LiH³⁺ at a bond length of 1.5: a lower bound from the local energy of a combination of Slater functions

An electron moves around these fixed nuclei, with positions (x, y, z) in bohr:
  1: charge 3 at (0, 0, −0.05)
  2: charge 1 at (0, 0, 1.45)
E is the ground-state energy. In atomic units, without the constant repulsion between the nuclei, H = −∇²/2 + V, where V is the sum over the nuclei of −(charge)/(distance from the nucleus). Write Δ for ∇².
A variational calculation with many Gaussians gives E ≈ −5.173 (computed). The task is to prove a lower bound without a basis set.

Terms that are alike share a coefficient, and are written as sums:
  Σ is over all the nuclei
  Σ_A is over nucleus 1
  Σ_B is over nucleus 2
  Σ_K is over the pair (1, 2), 1.5 apart
Inside a sum, a is the electron's distance from the first nucleus and b from the second. So |∇a| = 1 and Δa = 2/a, and c = ∇a·∇b is the cosine of the angle between the directions to the two nuclei. Also r² = x² + y² + z².

For a positive function P, which may have cusps but no kink across a surface, the local energy of φ = P is
  W = Hφ/φ = V − ΔP/(2P).
For any state ψ, integration by parts gives ⟨ψ|H − W|ψ⟩ = ∫|∇ψ − ψ∇φ/φ|²/2 ≥ 0, so E ≥ inf W (Barta's inequality). If P is a linear combination of fixed functions, W ≥ a given bound is one linear constraint on the coefficients for each point, so the best bound comes from linear programs, and needs no integrals. Only a few constraints are active. Adding a multiple of f to P changes W at the rate ((V − W)f − Δf/2)/P. The sum of these rates, weighted by the active constraints' Lagrange multipliers, is the rate at which the best bound starts to change, so it gives the coefficient's sign. The exception is an f that outgrows P far away, as a negative coefficient would then make P negative. Limits are for ε → 0⁺. Where W diverges, the constraint is that its leading coefficient is not negative, and the rates are those of that coefficient. The rates use the printed coefficients. Multipliers and optimized values are only computed. The multipliers add up to 1, apart from those where W diverges, and negligible ones are left out. “Proved” means that P > 0 and W ≥ the bound were verified for all configurations by interval arithmetic on boxes, with 1/r as a coordinate far away, and with each pole bounded through its coefficient. Proved bounds are rounded down, and the gaps and their percentages come from the bounds and E as printed.

Far away, W tends to −k²/2 if P falls off as exp(−kr), so the bound can only approach E if k ≤ √(−2E) ≈ 3.22. Start with equal orbitals on all the nuclei, P = Σ(exp(−2.7a)). At a nucleus, W has a pole with coefficient 2.7/P minus the charge. For one nucleus of each kind:
  nucleus 1: P ≈ 1.017, coefficient −0.345
  nucleus 2: P ≈ 1.017, coefficient 1.655
A negative pole leaves W unbounded below, so this gives no bound.

Each new term comes from a scan of simple ones, with exponents and constants sized from the variational calculation. Every candidate in turn is added, with all the coefficients roughly optimized, and is set aside if that fails or makes them very large. One of the rest is picked by how close its bound comes to the computed E, with a penalty for a long formula. The other candidates shown are sampled afterwards, favouring those that gain, but leaving out any that beat it or nearly tie. Pairs of the candidates shown are tried too, though some may be skipped. A pair is kept only if it looks clearly better than those tried that include the term picked and have no tiny coefficient. The search also tries dropping a term that it added earlier. These tries are reported only when they are adopted.

Round 1. About 55 candidates are tried for a term βf, including these:
  f = exp(−2.7√(0.2 + r²)), Δf = (7.29r²/(0.2 + r²) + 2.7r²/((0.2 + r²)√(0.2 + r²)) − 8.1/√(0.2 + r²)) exp(−2.7√(0.2 + r²)).
  f = Σ_A(exp(−4a)), Δf = Σ_A((16 − 8/a) exp(−4a)).
  f = Σ_K(exp(−1.35a − 1.35b)), Δf = Σ_K((−2.7/a − 2.7/b + 3.645(1 + c)) exp(−1.35a − 1.35b)).
  f = Σ_K((a + b) exp(−1.35a − 1.35b)), Δf = Σ_K((2/a − 2.7(a + b)/a + 2/b − 2.7(a + b)/b − 5.4(1 + c) + 3.645(1 + c)(a + b)) exp(−1.35a − 1.35b)). It outgrows P far away, so β ≥ 0.
  f = Σ_K((a − b)² exp(−1.35a − 1.35b)), Δf = Σ_K((4(a − b)/a − 2.7(a − b)²/a − 4(a − b)/b − 2.7(a − b)²/b + 4(1 − c) + 3.645(1 + c)(a − b)²) exp(−1.35a − 1.35b)).
With all the coefficients optimized again:
  f | best β | bound
  exp(−2.7√(0.2 + r²)) | −0.40 | −6.5
  Σ_A(exp(−4a)) | 0.35 | −6.0
  Σ_K(exp(−1.35a − 1.35b)) | −1.6 | −20.8
  Σ_K((a + b) exp(−1.35a − 1.35b)) | no bound
  Σ_K((a − b)² exp(−1.35a − 1.35b)) | no bound
Keep Σ_A(exp(−4a)), so that P = Σ(exp(−2.7a)) + β Σ_A(exp(−4a)).
With β = 0.4, E ≥ −5.98 is proved, which leaves a gap of 0.81 to the computed E.
At the optimum, the active constraints are:
  (1) (0, 0, 0.41), 0.46 from nucleus 1: multiplier 1
  (2) (ε, 0, −0.05), on nucleus 1: the coefficient of 1/ε in W, multiplier 0.45

Round 2. About 55 candidates are tried for a term γf, including these:
  f = Σ_K(exp(−1.35a − 2.7b)), Δf = Σ_K((−2.7/a − 5.4/b + 1.8225(5 + 4c)) exp(−1.35a − 2.7b)).
  f = Σ_K(exp(−2.7a − 1.35b)), Δf = Σ_K((−5.4/a − 2.7/b + 1.8225(5 + 4c)) exp(−2.7a − 1.35b)).
  f = Σ_K(exp(−2.7a)/(0.5 + b)), Δf = Σ_K((−5.4/(a(0.5 + b)) + 7.29/(0.5 + b) − 2/(b(0.5 + b)²) + 5.4c/(0.5 + b)² + 2/(0.5 + b)³) exp(−2.7a)).
  f = Σ_K((a + b)² exp(−1.35a − 1.35b)), Δf = Σ_K((4(a + b)/a − 2.7(a + b)²/a + 4(a + b)/b − 2.7(a + b)²/b + 4(1 + c) − 10.8(1 + c)(a + b) + 3.645(1 + c)(a + b)²) exp(−1.35a − 1.35b)). It outgrows P far away, so γ ≥ 0.
  f = z² exp(−4√(0.2 + r²)), Δf = (2 + 16r²z²/(0.2 + r²) + 4r²z²/((0.2 + r²)√(0.2 + r²)) − 28z²/√(0.2 + r²)) exp(−4√(0.2 + r²)).
With all the coefficients optimized again:
  f | rates at (1), (2) | weighted sum | best γ | bound
  Σ_K(exp(−1.35a − 2.7b)) | 0.24, −0.021 | 0.23 | 2.9 | −5.79
  Σ_K(exp(−2.7a − 1.35b)) | 0.82, −0.031 | 0.81 | 0.84 | −5.53
  Σ_K(exp(−2.7a)/(0.5 + b)) | 1.2, −0.12 | 1.1 | 0.70 | −5.48
  Σ_K((a + b)² exp(−1.35a − 1.35b)) | −1.0, −0.63 | −1.3 | no gain (meaning under about 1% of what is left to gain)
  z² exp(−4√(0.2 + r²)) | 0.38, −0.00088 | 0.38 | 1.0 | −5.83
Keep Σ_K(exp(−2.7a)/(0.5 + b)), so that P = Σ(exp(−2.7a)) + β Σ_A(exp(−4a)) + γ Σ_K(exp(−2.7a)/(0.5 + b)).
With γ = 0.7 and β = 0.7, E ≥ −5.49 is proved, which leaves a gap of 0.32.
At the optimum, the active constraint is:
  (1) (0.31, 0, −0.07), 0.31 from nucleus 1: multiplier 1

Round 3. So far k = 2.7. Try other values in P = Σ(exp(−ka)) + β Σ_A(exp(−4a)) + γ Σ_K(exp(−ka)/(0.5 + b)), optimizing the coefficients for each:
  k = 2.3: set aside (meaning that the optimization failed, or made a coefficient far larger)
  k = 2.5: set aside
  k = 2.7: −5.48
  k = 3: −5.50
  k = 3.2: −5.78
So k stays at 2.7.

Round 4. About 55 candidates are tried for a term δf, including these:
  f = Σ_K((a + b) exp(−1.35a − 1.35b)). It outgrows P far away, so δ ≥ 0.
  f = Σ_K(exp(−2.7b)/(1 + a)), Δf = Σ_K((−5.4/(b(1 + a)) + 7.29/(1 + a) − 2/(a(1 + a)²) + 5.4c/(1 + a)² + 2/(1 + a)³) exp(−2.7b)).
  f = Σ_K((a + b)² exp(−1.35a − 1.35b)). It outgrows P far away, so δ ≥ 0.
  f = exp(−2.7√(0.2 + r²)).
  f = Σ_B(exp(−2.7a)), Δf = Σ_B((7.29 − 5.4/a) exp(−2.7a)).
With all the coefficients optimized again:
  f | rate at (1) | best δ | bound
  Σ_K((a + b) exp(−1.35a − 1.35b)) | −0.41 | no gain
  Σ_K(exp(−2.7b)/(1 + a)) | −0.078 | −0.82 | −5.44
  Σ_K((a + b)² exp(−1.35a − 1.35b)) | −1.1 | no gain
  exp(−2.7√(0.2 + r²)) | 0.15 | 2.4 | −5.42
  Σ_B(exp(−2.7a)) | −0.13 | −0.97 | −5.33
Keep Σ_B(exp(−2.7a)), so that P = Σ(exp(−2.7a)) + β Σ_A(exp(−4a)) + γ Σ_K(exp(−2.7a)/(0.5 + b)) + δ Σ_B(exp(−2.7a)).
With δ = −0.97, γ = 0.3 and β = 0.5, E ≥ −5.33 is proved, which leaves a gap of 0.16.
At the optimum, the active constraints are:
  (1) (0.29, 0, −0.05), 0.29 from nucleus 1: multiplier 0.97
  (2) (0.34, 0, 0.99), 0.57 from nucleus 2: multiplier 0.03

Round 5. About 50 candidates are tried for a term ηf, including these:
  f = Σ_K((a² − b²) exp(−10a)), Δf = Σ_K((−60a + 20b²/a + 100a² − 100b² + 40bc) exp(−10a)).
  f = Σ_A(a exp(−4a)), Δf = Σ_A((2/a − 16 + 16a) exp(−4a)).
  f = Σ_K(exp(−2.7a − 1.35b)).
  f = Σ_K(ab exp(−1.35a − 1.35b)), Δf = Σ_K((2a/b + 2b/a − 2.7a(2 + c) − 2.7b(2 + c) + 2c + 3.645ab(1 + c)) exp(−1.35a − 1.35b)). It outgrows P far away, so η ≥ 0.
  f = Σ_A(a² exp(−2.7a)), Δf = Σ_A((6 − 16.2a + 7.29a²) exp(−2.7a)). It outgrows P far away, so η ≥ 0.
  f = Σ_B(a² exp(−10a)), Δf = Σ_B((6 − 60a + 100a²) exp(−10a)).
  f = exp(−4√(0.2 + r²)), Δf = (16r²/(0.2 + r²) + 4r²/((0.2 + r²)√(0.2 + r²)) − 12/√(0.2 + r²)) exp(−4√(0.2 + r²)).
With all the coefficients optimized again:
  f | rates at (1), (2) | weighted sum | best η | bound
  Σ_K((a² − b²) exp(−10a)) | 3.8, −0.0014 | 3.7 | 0.012 | −5.294
  Σ_A(a exp(−4a)) | 0.27, −0.12 | 0.26 | 0.53 | −5.265
  Σ_K(exp(−2.7a − 1.35b)) | −0.062, 0.98 | −0.031 | −0.38 | −5.323
  Σ_K(ab exp(−1.35a − 1.35b)) | −0.47, 1.8 | −0.40 | no gain
  Σ_A(a² exp(−2.7a)) | −0.96, 1.6 | −0.88 | no gain
  Σ_B(a² exp(−10a)) | −0.000030, −0.080 | −0.0024 | no gain
  exp(−4√(0.2 + r²)) | 0.34, −0.28 | 0.32 | 0.28 | −5.305
Keep Σ_A(a exp(−4a)), so that P = Σ(exp(−2.7a)) + β Σ_A(exp(−4a)) + γ Σ_K(exp(−2.7a)/(0.5 + b)) + δ Σ_B(exp(−2.7a)) + η Σ_A(a exp(−4a)).
With η = 0.5, δ = −0.9, γ = 0.65 and β = 0.95, E ≥ −5.268 is proved, which leaves a gap of 0.095.
At the optimum, the active constraints are:
  (1) (0, 0, −0.28), 0.23 from nucleus 1: multiplier 0.51
  (2) (0.59, 0, 0.68), 0.94 from nucleus 1: multiplier 0.49

Round 6. About 50 candidates are tried for a term ζf, including these:
  f = Σ_K(exp(−1.35a − 1.35b)/(a + b)), Δf = Σ_K((−2.7/(a(a + b)) − 2.7/(b(a + b)) + 3.645(1 + c)/(a + b) − 2/(a(a + b)²) − 2/(b(a + b)²) + 5.4(1 + c)/(a + b)² + 4(1 + c)/(a + b)³) exp(−1.35a − 1.35b)).
  f = Σ_K((a + b) exp(−1.35a − 1.35b)). It outgrows P far away, so ζ ≥ 0.
  f = Σ_K(b exp(−2.7a)), Δf = Σ_K((2/b − 5.4b/a + 7.29b − 5.4c) exp(−2.7a)). It outgrows P far away, so ζ ≥ 0.
  f = Σ_K(ab exp(−2a − 2b)), Δf = Σ_K((2a/b + 2b/a − 8a − 8b + 2c + 8ab − 4ac − 4bc + 8abc) exp(−2a − 2b)).
With all the coefficients optimized again:
  f | rates at (1), (2) | weighted sum | best ζ | bound
  Σ_K(exp(−1.35a − 1.35b)/(a + b)) | −0.21, 0.53 | 0.15 | 0.19 | −5.241
  Σ_K((a + b) exp(−1.35a − 1.35b)) | −0.63, 2.3 | 0.81 | 0.064 | −5.231
  Σ_K(b exp(−2.7a)) | 0.80, −0.72 | 0.055 | 0.073 | −5.262
  Σ_K(ab exp(−2a − 2b)) | −0.060, 0.44 | 0.19 | 0.34 | −5.226
Keep Σ_K(ab exp(−2a − 2b)), so that P = Σ(exp(−2.7a)) + β Σ_A(exp(−4a)) + γ Σ_K(exp(−2.7a)/(0.5 + b)) + δ Σ_B(exp(−2.7a)) + η Σ_A(a exp(−4a)) + ζ Σ_K(ab exp(−2a − 2b)).
With ζ = 0.4, η = 0.7, δ = −0.976, γ = 0.64 and β = 1.13, E ≥ −5.229 is proved, which leaves a gap of 0.056.

In all, P = Σ(exp(−2.7a)) + 1.13 Σ_A(exp(−4a)) + 0.64 Σ_K(exp(−2.7a)/(0.5 + b)) − 0.976 Σ_B(exp(−2.7a)) + 0.7 Σ_A(a exp(−4a)) + 0.4 Σ_K(ab exp(−2a − 2b))
gives E ≥ −5.229. The gap is 1.1% of the binding energy, −E.